Stability against breakup of a biexciton on an ionized donor with hole mass 12 and electron mass 1

Five point charges move in continuous three-dimensional space, with H = Σ pᵢ²/2mᵢ + Σᵢ<ⱼ qᵢqⱼ/rᵢⱼ and ħ = 1. Particles 1 to 5 have charges +1, +1, +1, −1, −1 and masses ∞, 12, 12, 1, 1. E is the bottom of the spectrum, with identical particles symmetric in space. Labels such as 14 name groups of particles. Is there a bound state, and by how much?

All bounds are rounded outwards (lower ones down, upper ones up), with T and the required −V rounded up. Percentages come from the printed numbers and, except the first trial function's, are rounded down.

By the HVZ theorem the continuum starts at the lowest breakup into two fragments. A trial energy proves binding only against lower bounds on those. A fragment with no attraction counts as 0, and a pair with attraction −g/r and ν = 1/mᵢ + 1/mⱼ has −g²/(2ν). Triples are bounded below by a verified local energy (Barta) or by their pairs, and quadruples by a splitting into triples or by H₂'s clamped-nuclei curve. Upper bounds come from Gaussians or from their own breakups. Rounded outwards:
14, 15: g = 1, ν = 1, energy −0.5
24, 25, 34, 35: g = 1, ν = 13/12, energy [−0.46154, −0.46153]
124, 125, 134, 135: [−0.54731, −0.54573], at least 9.1% below its pair 14
145: [−0.53050, −0.52774], at least 5.5% below its pair 14
234, 235: [−0.51359, −0.51222], at least 10% below its pair 24
245, 345: [−0.48932, −0.48513], at least 5.1% below its pair 24
1234, 1235: [−0.86949, −0.54573]
1245, 1345: [−1.09600, −1.06222]
2345: [−1.05220, −1.00001]

The breakups, up to symmetry, are:
fragments | their charges | energy
1245 + 3 | 0, +1 | [−1.09600, −1.06222]
234 + 15 | +1, 0 | [−1.01359, −1.01222]
124 + 35 | +1, 0 | [−1.00885, −1.00726]
2345 + 1 | 0, +1 | [−1.05220, −1.00001]
1234 + 5 | +2, −1 | [−0.86949, −0.54573]
145 + 23 | −1, +2 | [−0.53050, −0.52774]
245 + 13 | −1, +2 | [−0.48932, −0.48513]
123 + 45 | +3, −2 | 0
The lowest is 1245 + 3.

A first trial function is exp(−Σ aᵢⱼrᵢⱼ²), with a₁₄ = a₁₅ = 0.0019, a₂₄ = a₂₅ = a₃₄ = a₃₅ = 0.10 and the rest zero. Its kinetic energy is (3/2)Σaν ≈ (3/2)(2 × 0.0019 × 1 + 4 × 0.10 × 13/12) ≈ 0.656. Each ⟨1/r⟩ is √(8/(πΩ)), where Ω is the pair's resistance in a network of conductances aᵢⱼ: Ω₁₂ = Ω₁₃ = 268.2, Ω₁₄ = Ω₁₅ = 265.6, Ω₂₃ = 10.00, Ω₂₄ = Ω₂₅ = Ω₃₄ = Ω₃₅ = 7.476, Ω₄₅ = 9.906. The potential energy is 2 × 0.09744 − 2 × 0.09792 + 0.5046 − 4 × 0.5836 + 0.5070 ≈ −1.324. The total, about −0.668, is 39% short of −1.09600.

Sums of such Gaussians, symmetrized and with every aᵢⱼ locally optimized as a random search adds terms, under a growing cap on their widths, give in ball arithmetic the upper bounds U. Margins are relative, and rounded down.
Gaussians | U | margin below −1.09600 | below −1.06222 (no proof) | seconds
1 | −0.863 | −21.3% | −18.8% | 0.04
4 | −1.049 | −4.29% | −1.25% | 0.2
12 | −1.117 | 1.91% | 5.15% | 1.2
35 | −1.14434 | 4.41% | 7.73% | 2.9
100 | −1.15111 | 5.02% | 8.36% | 8.7
300 | −1.15226 | 5.13% | 8.47% | 43

U first passes −1.09600 with 12 Gaussians. The system is bound, by at least 0.0562. A separate splitting of H into triples gives E ≥ −2.0026, so the binding energy is at most 0.941.

In the last trial state (⟨1/r⟩ is rounded so as to raise the energy, and ⟨r⟩ is uncertified):
pairs | qᵢqⱼ | ⟨1/r⟩ | ⟨r⟩ | ⟨r⟩ of the pair alone
12, 13 | +1 | 0.49224 | 2.27 | –
14, 15 | −1 | 0.78518 | 1.86 | 1.50
23 | +1 | 0.40825 | 2.81 | –
24, 25, 34, 35 | −1 | 0.65887 | 2.20 | 1.63
45 | +1 | 0.50855 | 2.50 | –
Its potential energy is thus V ≤ −2.3045, and its kinetic energy is found to be T ≤ 0.54418/m₂ + 0.54418/m₃ + 0.53082/m₄ + 0.53082/m₅. For other masses the same state, best dilated, gives E ≤ −V²/(4T). That proves binding if it's below each breakup whose fragments don't have opposite charges, since a 1/r tail binds any that do. For a fragment of three or more, lighter particles keep the lower bound, and ones f times as heavy at worst multiply it by f. For example:
change | T | E ≤ | those breakups ≥ | verdict
m₂ × 0.8 | 1.1637 | −1.1409 | −1.0960 (1245 + 3) | bound
m₂ × 1.25 | 1.1433 | −1.1612 | −1.3700 (1245 + 3) | undecided
m₄ × 0.8 | 1.2851 | −1.0331 | −1.0960 (1245 + 3) | undecided
m₄ × 1.25 | 1.0462 | −1.2690 | −1.3700 (1245 + 3) | undecided
m₂ and m₃ × 0.8 | 1.1751 | −1.1298 | −1.0960 (1245 + 3) | bound
m₂ and m₃ × 1.25 | 1.1342 | −1.1705 | −1.3700 (1245 + 3) | undecided
m₄ and m₅ × 0.8 | 1.4178 | −0.9364 | −1.0960 (1245 + 3) | undecided
m₄ and m₅ × 1.25 | 0.94001 | −1.4124 | −1.3700 (1245 + 3) | bound
At the original masses it's enough that −V ≥ 2.2477 > √(4 × 1.1524 × 1.09600). The repulsions add up to at most 1.902 and can only raise thresholds, so they could all be 2.9% stronger.